Lower bounds from smaller clusters, for a biexciton with hole mass 12 and electron mass 1

Four point charges move in continuous three-dimensional space, with H = Σ pᵢ²/2mᵢ + Σᵢ<ⱼ qᵢqⱼ/rᵢⱼ and ħ = 1. Particles 1 to 4 have charges +1, +1, −1, −1 and masses 12, 12, 1, 1. E is the bottom of the spectrum, at zero total momentum, with identical particles symmetric in space. Labels such as 13 name groups of particles. Bound E by splitting H.

Bounds are rounded outwards (lower ones down, upper ones up). Gaps, and percentages of them, come from the printed numbers.

If H is split into pieces, E is at least the sum of their ground energies. An attraction −g/r with kinetic energy νk²/2, where the momentum k is conjugate to the separation, has the ground energy −g²/(2ν). An isolated pair has ν = 1/mᵢ + 1/mⱼ:
attracting pairs | g | ν | energy alone
13, 14, 23, 24 | 1 | 13/12 | −6/13

Drop the repulsions (12, 34) and divide each particle's kinetic energy equally among its attractions. Rounded down, the pairs get ν₁₃ = ν₁₄ = ν₂₃ = ν₂₄ = 13/24, so E ≥ −½[4 × 1/(13/24)] ≥ −3.6924. Tuning the shares was found to gain under 1%.

At zero total momentum p₁ can be eliminated, and any combination Σcₙpₙ with cⱼ − cᵢ = 1 (and c₁ = 0) is conjugate to the separation of i and j. A semidefinite program picks
k₁₃ = 0.248p₂ + p₃ + 0.141p₄, ν₁₃ = 0.677
k₁₄ = 0.248p₂ + 0.141p₃ + p₄, ν₁₄ = 0.677
k₂₃ = −0.248p₂ + 0.752p₃ − 0.106p₄, ν₂₃ = 0.677
k₂₄ = −0.248p₂ − 0.106p₃ + 0.752p₄, ν₂₄ = 0.677
To three decimals, Σνk² is 0.167p₂² + 1.081p₃² + 1.081p₄² + 0.166p₂·p₃ + 0.166p₂·p₄ + 0.166p₃·p₄, and twice the kinetic energy is 0.167p₂² + 1.083p₃² + 1.083p₄² + 0.167p₂·p₃ + 0.167p₂·p₄ + 0.167p₃·p₄. Unrounded, the latter minus the former is positive semidefinite. So E ≥ −½[4 × 1/0.677] ≥ −2.9543.

A triple can also keep part of a repulsion. Each takes a positive part of the kinetic form, which fixes its three ν (rounded here, with their shares of the isolated values; the rest of each is spent in triples that lack that pair). Its energy is at least inf (hφ)/φ for its Hamiltonian h and any φ > 0 (Barta). Here log φ is a polynomial of 255 terms in compactified distances, and Bernstein expansions verify the infimum. With optimized shares:
134 (and likewise 234): potential −0.46/r₁₃ − 0.46/r₁₄ + 0.5/r₃₄, with ν₁₃ = 0.3506 (32%), ν₁₄ = 0.3506 (32%), ν₃₄ = 0.2707 (14%). Its pair 13 alone would have −0.3018, and the triple is above −0.30582.
123 (and likewise 124): potential −0.54/r₁₃ − 0.54/r₂₃ + 0.5/r₁₂, with ν₁₃ = 0.5934 (55%), ν₂₃ = 0.5934 (55%), ν₁₂ = 0.0048 (2.9%). Its pair 13 alone would have −0.2457, and the triple is above −0.30819.
So E ≥ −2 × 0.30582 − 2 × 0.30819 ≥ −1.2281.

Alternatively, keep all six forces. At each distance R of its nuclei, a hydrogen molecule's electrons lie above the clamped curve W(R), which includes 1/R and is bounded below separately. Let −ε(s) be the resulting lower bound on the nuclear motion sk²/2 + W, so that ε(0) = 1.1746. Let 3 and 4 play the molecule's electrons, with an inverse mass of at least a = 1, and keep only the relative motion of 1 and 2, whose inverse masses, rounded down, add up to ν = 0.16666. Scaling gives s = ν/a ≥ 0.16, and E ≥ −ε/a = −1.0707/1 ≥ −1.0707. Better, give a share θ of the whole potential to this molecule, with a = 0.9983, and the rest to a second, of opposite charges, in which 1 and 2 play the electrons, with inverse mass b = 0.05333. What is left lets the nuclei vibrate with s = (0.16666 − 2b)/a ≥ 0.06 and (2 − 2a)/b ≥ 0.063. So E ≥ −1.1066θ²/a − 1.1050(1 − θ)²/b, whose maximum, near θ = 0.949, is at least −1.0522.

From above, 200 correlated Gaussians give E ≤ −1.0000, in ball arithmetic. Relative to that energy:
pieces | E ≥ | gap | seconds
pairs, equal shares | −3.6924 | 269% | –
pairs, mixed momenta | −2.9543 | 195% | 0.02
triples | −1.2281 | 23% | 66
one hydrogen molecule | −1.0707 | 7.1% | –
two hydrogen molecules | −1.0522 | 5.2% | –
Thus −1.0522 ≤ E ≤ −1.0000, from the row for two hydrogen molecules. Triples close 88% of the gap that pairs leave.

The rest is uncertified. The triples' own trial energies add up to −1.2189, so up to about 4.0% of their gap comes from bounding them, and the rest from the splitting. With the repulsions dropped, the best triples would give about −2.82. In the Gaussian state the repulsion is 0.530 (12) and 0.470 (34), or 51% of the pairs' gap of 1.9543. Each triple's mean in that state exceeds its bound. The last column is the loss, relative to |E|, of the best splitting without that triple and its copies.
triple | mean | excess, over all copies | loss without it
134 (×2) | −0.22092 | 0.16980 | 40%
123 (×2) | −0.27910 | 0.05818 | 87%

The relaxations' optimal ⟨1/r⟩, beside the Gaussian state's:
pairs | coupling | pairs' optimum | triples' optimum | Gaussians
12 | +1 | dropped | 0.47 | 0.530
13, 14, 23, 24 | −1 | 1.48 | 0.79 | 0.750
34 | +1 | dropped | 0.24 | 0.470